CO₃²⁹⁺ as a flat trigonal pyramid: a lower bound from the local energy of a combination of Slater functions

An electron moves around these fixed nuclei, with positions (x, y, z) in bohr:
  1: charge 6 at (0, 0, 0.063)
  2: charge 8 at (0.166, 0, −0.009)
  3: charge 8 at (−0.083, 0.143, −0.009)
  4: charge 8 at (−0.083, −0.143, −0.009)
E is the ground-state energy. In atomic units, without the constant repulsion between the nuclei, H = −∇²/2 + V, where V is the sum over the nuclei of −(charge)/(distance from the nucleus). Write Δ for ∇².
A variational calculation with many Gaussians gives E ≈ −144.7 (computed). The task is to prove a lower bound without a basis set.

Terms that are alike share a coefficient, and are written as sums:
  Σ is over all the nuclei
  Σ_A is over nucleus 1
  Σ_B is over nuclei 2, 3 and 4
  Σ_K is over the pairs (1, 2), (1, 3) and (1, 4), 0.18 apart
Inside a sum, a is the electron's distance from the first nucleus and b from the second. So |∇a| = 1 and Δa = 2/a, and c = ∇a·∇b is the cosine of the angle between the directions to the two nuclei. Also r² = x² + y² + z².

For a positive function P, which may have cusps but no kink across a surface, the local energy of φ = P is
  W = Hφ/φ = V − ΔP/(2P).
For any state ψ, integration by parts gives ⟨ψ|H − W|ψ⟩ = ∫|∇ψ − ψ∇φ/φ|²/2 ≥ 0, so E ≥ inf W (Barta's inequality). If P is a linear combination of fixed functions, W ≥ a given bound is one linear constraint on the coefficients for each point, so the best bound comes from linear programs, and needs no integrals. Only a few constraints are active. Adding a multiple of f to P changes W at the rate ((V − W)f − Δf/2)/P. The sum of these rates, weighted by the active constraints' Lagrange multipliers, is the rate at which the best bound starts to change, so it gives the coefficient's sign. The exception is an f that outgrows P far away, as a negative coefficient would then make P negative. Limits are for ε → 0⁺. Where W diverges, the constraint is that its leading coefficient is not negative, and the rates are those of that coefficient. The rates use the printed coefficients. Multipliers and optimized values are only computed. The multipliers add up to 1, apart from those where W diverges, and negligible ones are left out. “Proved” means that P > 0 and W ≥ the bound were verified for all configurations by interval arithmetic on boxes, with 1/r as a coordinate far away, and with each pole bounded through its coefficient. Proved bounds are rounded down, and the gaps and their percentages come from the bounds and E as printed.

Far away, W tends to −k²/2 if P falls off as exp(−kr), so the bound can only approach E if k ≤ √(−2E) ≈ 17.0. Start with equal orbitals on all the nuclei, P = Σ(exp(−15a)). At a nucleus, W has a pole with coefficient 15/P minus the charge. For one nucleus of each kind:
  nucleus 1: P ≈ 1.200, coefficient 6.500
  nucleus 2: P ≈ 1.093, coefficient 5.724
No pole is negative, and E ≥ −199 is proved, which leaves a gap of 54 to the computed E. W is lowest at (0, 0, −0.05), 0.11 from nucleus 1, which is constraint (1).

Each new term comes from a scan of simple ones, with exponents and constants sized from the variational calculation. Every candidate in turn is added, with all the coefficients roughly optimized, and is set aside if that fails or makes them very large. One of the rest is picked by how close its bound comes to the computed E, with a penalty for a long formula. The other candidates shown are sampled afterwards, favouring those that gain, but leaving out any that beat it or nearly tie. Pairs of the candidates shown are tried too, though some may be skipped. A pair is kept only if it looks clearly better than those tried that include the term picked and have no tiny coefficient. The search also tries dropping a term that it added earlier. These tries are reported only when they are adopted.

Round 1. About 60 candidates are tried for a term βf, including these:
  f = Σ_A(exp(−15a)/(0.1 + a)), Δf = Σ_A((−30/(a(0.1 + a)) + 225/(0.1 + a) − 2/(a(0.1 + a)²) + 30/(0.1 + a)² + 2/(0.1 + a)³) exp(−15a)).
  f = Σ_K(exp(−15a − 7.5b)), Δf = Σ_K((−30/a − 15/b + 281.25 + 225c) exp(−15a − 7.5b)).
  f = Σ_B(exp(−20a)), Δf = Σ_B((400 − 40/a) exp(−20a)).
  f = Σ_A(a exp(−15a)), Δf = Σ_A((2/a − 60 + 225a) exp(−15a)). It outgrows P far away, so β ≥ 0.
  f = Σ_K(exp(−7.5a − 7.5b)), Δf = Σ_K((−15/a − 15/b + 112.5(1 + c)) exp(−7.5a − 7.5b)).
With all the coefficients optimized again:
  f | rate at (1) | best β | bound
  Σ_A(exp(−15a)/(0.1 + a)) | −54 | −0.041 | −196
  Σ_K(exp(−15a − 7.5b)) | 5.1 | no gain (meaning under about 1% of what is left to gain)
  Σ_B(exp(−20a)) | −19 | −0.52 | −188
  Σ_A(a exp(−15a)) | 4.0 | 7.8 | −179
  Σ_K(exp(−7.5a − 7.5b)) | 39 | 10 | −165
Keep Σ_K(exp(−7.5a − 7.5b)), so that P = Σ(exp(−15a)) + β Σ_K(exp(−7.5a − 7.5b)).
With β = 10, E ≥ −166 is proved, which leaves a gap of 21.
At the optimum, the active constraints are:
  (1) (0, 0, −0.11), 0.17 from nucleus 1: multiplier 1
  (2) (ε − 0.083, 0.143, −0.009), on nucleus 3: the coefficient of 1/ε in W, multiplier 1.9

Round 2. About 55 candidates are tried for a term γf, including these:
  f = Σ_K((a + b) exp(−7.5a − 7.5b)), Δf = Σ_K((2/a − 15(a + b)/a + 2/b − 15(a + b)/b − 30(1 + c) + 112.5(1 + c)(a + b)) exp(−7.5a − 7.5b)). It outgrows P far away, so γ ≥ 0.
  f = Σ_K(exp(−15a − 7.5b)).
  f = exp(−20√(0.05 + r²)), Δf = (400r²/(0.05 + r²) + 20r²/((0.05 + r²)√(0.05 + r²)) − 60/√(0.05 + r²)) exp(−20√(0.05 + r²)).
  f = Σ_K(exp(−10a − 10b)), Δf = Σ_K((−20/a − 20/b + 200 + 200c) exp(−10a − 10b)).
With all the coefficients optimized again:
  f | rates at (1), (2) | weighted sum | best γ | bound
  Σ_K((a + b) exp(−7.5a − 7.5b)) | 1.2, −0.12 | 0.97 | 6.0 | −158.7
  Σ_K(exp(−15a − 7.5b)) | −1.6, −0.038 | −1.7 | −2.9 | −160.2
  exp(−20√(0.05 + r²)) | 0.26, −0.0072 | 0.25 | 68 | −155.9
  Σ_K(exp(−10a − 10b)) | −1.3, 0.041 | −1.2 | −4.3 | −158.0
Keep exp(−20√(0.05 + r²)), so that P = Σ(exp(−15a)) + β Σ_K(exp(−7.5a − 7.5b)) + γ exp(−20√(0.05 + r²)).
With γ = 70 and β = 2, E ≥ −156 is proved, which leaves a gap of 11.
At the optimum, the active constraints are:
  (1) (−0.22, 0, −0.03), 0.20 from nuclei 3 and 4: multiplier 0.69
  (2) (−0.08, 0.1, −0.05), 0.059 from nucleus 3: multiplier 0.31

Round 3. About 55 candidates are tried for a term δf, including these:
  f = Σ_K((a + b)² exp(−7.5a − 7.5b)), Δf = Σ_K((4(a + b)/a − 15(a + b)²/a + 4(a + b)/b − 15(a + b)²/b + 4(1 + c) − 60(1 + c)(a + b) + 112.5(1 + c)(a + b)²) exp(−7.5a − 7.5b)). It outgrows P far away, so δ ≥ 0.
  f = z exp(−15√(0.02 + r²))/(0.02 + r²), Δf = (−75z/((0.02 + r²)√(0.02 + r²)) − 10z/(0.02 + r²)² + 225r²z/(0.02 + r²)² + 75r²z/((0.02 + r²)²√(0.02 + r²)) + 8r²z/(0.02 + r²)³) exp(−15√(0.02 + r²)).
  f = Σ_K((a² − b²) exp(−20a)), Δf = Σ_K((−120a + 40b²/a + 400a² − 400b² + 80bc) exp(−20a)).
  f = Σ_K(exp(−15a − 7.5b)).
  f = Σ_B(exp(−15a)), Δf = Σ_B((225 − 30/a) exp(−15a)).
  f = Σ_A(a² exp(−15a)), Δf = Σ_A((6 − 90a + 225a²) exp(−15a)). It outgrows P far away, so δ ≥ 0.
  f = Σ_K(exp(−12a − 3b)), Δf = Σ_K((−24/a − 6/b + 153 + 72c) exp(−12a − 3b)).
With all the coefficients optimized again:
  f | rates at (1), (2) | weighted sum | best δ | bound
  Σ_K((a + b)² exp(−7.5a − 7.5b)) | 2.3, −0.90 | 1.3 | 0.22 | −155.8
  z exp(−15√(0.02 + r²))/(0.02 + r²) | −0.43, −2.2 | −0.98 | −1.1 | −155.5
  Σ_K((a² − b²) exp(−20a)) | 0.16, 0.31 | 0.21 | 4.8 | −155.2
  Σ_K(exp(−15a − 7.5b)) | −3.0, −3.0 | −3 | −1.1 | −153.3
  Σ_B(exp(−15a)) | −2.1, 15 | 3.2 | 4.5 | −154.8
  Σ_A(a² exp(−15a)) | 0.20, −0.044 | 0.12 | 19 | −155.6
  Σ_K(exp(−12a − 3b)) | −1.8, −11 | −4.7 | −0.78 | −154.4
Keep Σ_K(exp(−15a − 7.5b)), so that P = Σ(exp(−15a)) + β Σ_K(exp(−7.5a − 7.5b)) + γ exp(−20√(0.05 + r²)) + δ Σ_K(exp(−15a − 7.5b)).
With δ = −1.1, γ = 60 and β = 3, E ≥ −153.4 is proved, which leaves a gap of 8.7.
At the optimum, the active constraints are:
  (1) (−0.22, 0, −0.07), 0.21 from nuclei 3 and 4: multiplier 0.96
  (2) (−0.07, 0.1, −0.06), 0.068 from nucleus 3: multiplier 0.04
  (3) (ε, 0, 0.063), on nucleus 1: the coefficient of 1/ε in W, multiplier 1.2

Round 4. So far k = 15. Try other values in P = Σ(exp(−ka)) + β Σ_K(exp(−0.5ka − 0.5kb)) + γ exp(−20√(0.05 + r²)) + δ Σ_K(exp(−ka − 0.5kb)), optimizing the coefficients for each:
  k = 12: −164.5
  k = 13: −157.6
  k = 14: −153.8
  k = 15: −153.3
  k = 17: −170.5
So k stays at 15.

Round 5. About 55 candidates are tried for a term ηf, including these:
  f = Σ_B(a exp(−20a)), Δf = Σ_B((2/a − 80 + 400a) exp(−20a)).
  f = Σ_K((a + b) exp(−7.5a − 7.5b)). It outgrows P far away, so η ≥ 0.
  f = Σ_B(a exp(−40a)), Δf = Σ_B((2/a − 160 + 1600a) exp(−40a)).
  f = exp(−20√(0.02 + r²)), Δf = (400r²/(0.02 + r²) + 20r²/((0.02 + r²)√(0.02 + r²)) − 60/√(0.02 + r²)) exp(−20√(0.02 + r²)).
  f = Σ_A(exp(−20a)), Δf = Σ_A((400 − 40/a) exp(−20a)).
With all the coefficients optimized again:
  f | rates at (1), (2), (3) | weighted sum | best η | bound
  Σ_B(a exp(−20a)) | 0.00587, 1.06, −0.0273 | 0.015 | no gain
  Σ_K((a + b) exp(−7.5a − 7.5b)) | 2.7, −0.79, −0.18 | 2.3 | 0.47 | −152.5
  Σ_B(a exp(−40a)) | −0.10, 0.29, −0.00074 | −0.085 | −3.2 | −153.1
  exp(−20√(0.02 + r²)) | −0.32, −0.41, −0.084 | −0.42 | −5.1 | −151.2
  Σ_A(exp(−20a)) | −1.3, −3.1, 4.3 | 3.8 | 1.1 | −151.7
Keep exp(−20√(0.02 + r²)), so that P = Σ(exp(−15a)) + β Σ_K(exp(−7.5a − 7.5b)) + γ exp(−20√(0.05 + r²)) + δ Σ_K(exp(−15a − 7.5b)) + η exp(−20√(0.02 + r²)).
With η = −5, δ = −1.3, γ = 70 and β = 3.4, E ≥ −151.3 is proved, which leaves a gap of 6.6.
At the optimum, the active constraints are:
  (1) (−0.079, 0.089, −0.055), 0.071 from nucleus 3: multiplier 0.544
  (2) (−0.23, 0, −0.07), 0.21 from nuclei 3 and 4: multiplier 0.33
  (3) (0, 0, 0), 0.063 from nucleus 1: multiplier 0.12
  (4) (0, 0, 0.054), 0.0090 from nucleus 1: multiplier 0.006

Round 6. About 55 candidates are tried for a term ζf, including these:
  f = Σ_B(exp(−20a)).
  f = Σ_B(exp(−40a)), Δf = Σ_B((1600 − 80/a) exp(−40a)).
  f = Σ_B(a² exp(−40a)), Δf = Σ_B((6 − 240a + 1600a²) exp(−40a)).
  f = Σ_K((a + b)² exp(−7.5a − 7.5b)). It outgrows P far away, so ζ ≥ 0.
  f = Σ_K(exp(−15b)/(0.5 + a)), Δf = Σ_K((−30/(b(0.5 + a)) + 225/(0.5 + a) − 2/(a(0.5 + a)²) + 30c/(0.5 + a)² + 2/(0.5 + a)³) exp(−15b)).
  f = exp(−15√(0.05 + r²)), Δf = (225r²/(0.05 + r²) + 15r²/((0.05 + r²)√(0.05 + r²)) − 45/√(0.05 + r²)) exp(−15√(0.05 + r²)).
  f = z exp(−20√(0.05 + r²)), Δf = (400r²z/(0.05 + r²) + 20r²z/((0.05 + r²)√(0.05 + r²)) − 100z/√(0.05 + r²)) exp(−20√(0.05 + r²)).
With all the coefficients optimized again:
  f | rates at (1), (2), (3), (4) | weighted sum | best ζ | bound
  Σ_B(exp(−20a)) | 1.6, −5.4, −7.2, −20 | −1.9 | −0.32 | −150.9
  Σ_B(exp(−40a)) | −11, −0.59, −1.0, −0.97 | −6.3 | −0.072 | −150.9
  Σ_B(a² exp(−40a)) | 0.043, −0.013, −0.012, −0.022 | 0.018 | 28 | −151.1
  Σ_K((a + b)² exp(−7.5a − 7.5b)) | −0.54, 2.2, −0.91, −8.1 | 0.27 | no gain
  Σ_K(exp(−15b)/(0.5 + a)) | 9.0, −5.9, −15, −59 | 0.80 | no gain
  exp(−15√(0.05 + r²)) | −0.14, 0.57, 0.16, −5.6 | 0.098 | no gain
  z exp(−20√(0.05 + r²)) | −0.014, −0.016, 0, −0.077 | −0.013 | −160 | −150.2
Keep z exp(−20√(0.05 + r²)), so that P = Σ(exp(−15a)) + β Σ_K(exp(−7.5a − 7.5b)) + γ exp(−20√(0.05 + r²)) + δ Σ_K(exp(−15a − 7.5b)) + η exp(−20√(0.02 + r²)) + ζz exp(−20√(0.05 + r²)).
With ζ = −170, η = −5.5, δ = −1.6, γ = 68 and β = 4.5, E ≥ −150.4 is proved, which leaves a gap of 5.7.
At the optimum, the active constraints are:
  (1) (−0.213, 0, 0.015), 0.19 from nuclei 3 and 4: multiplier 0.61
  (2) (−0.074, 0.113, −0.06), 0.060 from nucleus 3: multiplier 0.24
  (3) (0, 0, 0), 0.063 from nucleus 1: multiplier 0.15
  (4) (ε, 0, 0.063), on nucleus 1: the coefficient of 1/ε in W, multiplier 0.61

Round 7. About 55 candidates are tried for a term κf, including these:
  f = z² exp(−15√(0.02 + r²))/(0.02 + r²), Δf = (2/(0.02 + r²) − 105z²/((0.02 + r²)√(0.02 + r²)) − 14z²/(0.02 + r²)² + 225r²z²/(0.02 + r²)² + 75r²z²/((0.02 + r²)²√(0.02 + r²)) + 8r²z²/(0.02 + r²)³) exp(−15√(0.02 + r²)).
  f = Σ_B(exp(−15a)/(0.1 + a)), Δf = Σ_B((−30/(a(0.1 + a)) + 225/(0.1 + a) − 2/(a(0.1 + a)²) + 30/(0.1 + a)² + 2/(0.1 + a)³) exp(−15a)).
  f = Σ_B(exp(−15a)).
  f = Σ_K(ab exp(−20a − 20b)), Δf = Σ_K((2a/b + 2b/a − 40a(2 + c) − 40b(2 + c) + 2c + 800ab(1 + c)) exp(−20a − 20b)).
  f = Σ_K(exp(−15b)/(0.1 + a)), Δf = Σ_K((−30/(b(0.1 + a)) + 225/(0.1 + a) − 2/(a(0.1 + a)²) + 30c/(0.1 + a)² + 2/(0.1 + a)³) exp(−15b)).
With all the coefficients optimized again:
  f | rates at (1), (2), (3), (4) | weighted sum | best κ | bound
  z² exp(−15√(0.02 + r²))/(0.02 + r²) | −0.47, −0.31, −2.0, −0.026 | −0.68 | −1.6 | −149.4
  Σ_B(exp(−15a)/(0.1 + a)) | −34, 39, −50, −1.1 | −20 | −0.016 | −149.9
  Σ_B(exp(−15a)) | −2.81, 11.7, −9.38, −0.321 | −0.51 | −0.24 | −150.1
  Σ_K(ab exp(−20a − 20b)) | −0.0062, 0.0022, 0.011, −0.0039 | −0.0040 | −260 | −149.9
  Σ_K(exp(−15b)/(0.1 + a)) | −22, 36, −24, 2.1 | −7.1 | −0.042 | −150.1
Keep z² exp(−15√(0.02 + r²))/(0.02 + r²), so that P = Σ(exp(−15a)) + β Σ_K(exp(−7.5a − 7.5b)) + γ exp(−20√(0.05 + r²)) + δ Σ_K(exp(−15a − 7.5b)) + η exp(−20√(0.02 + r²)) + ζz exp(−20√(0.05 + r²)) + κz² exp(−15√(0.02 + r²))/(0.02 + r²).
With κ = −1.6, ζ = −90, η = −5.6, δ = −1.5, γ = 64 and β = 3.91, E ≥ −149.5 is proved, which leaves a gap of 4.8.

In all, P = Σ(exp(−15a)) + 3.91 Σ_K(exp(−7.5a − 7.5b)) + 64 exp(−20√(0.05 + r²)) − 1.5 Σ_K(exp(−15a − 7.5b)) − 5.6 exp(−20√(0.02 + r²)) − 90z exp(−20√(0.05 + r²)) − 1.6z² exp(−15√(0.02 + r²))/(0.02 + r²)
gives E ≥ −149.5. The gap is 3.3% of the binding energy, −E.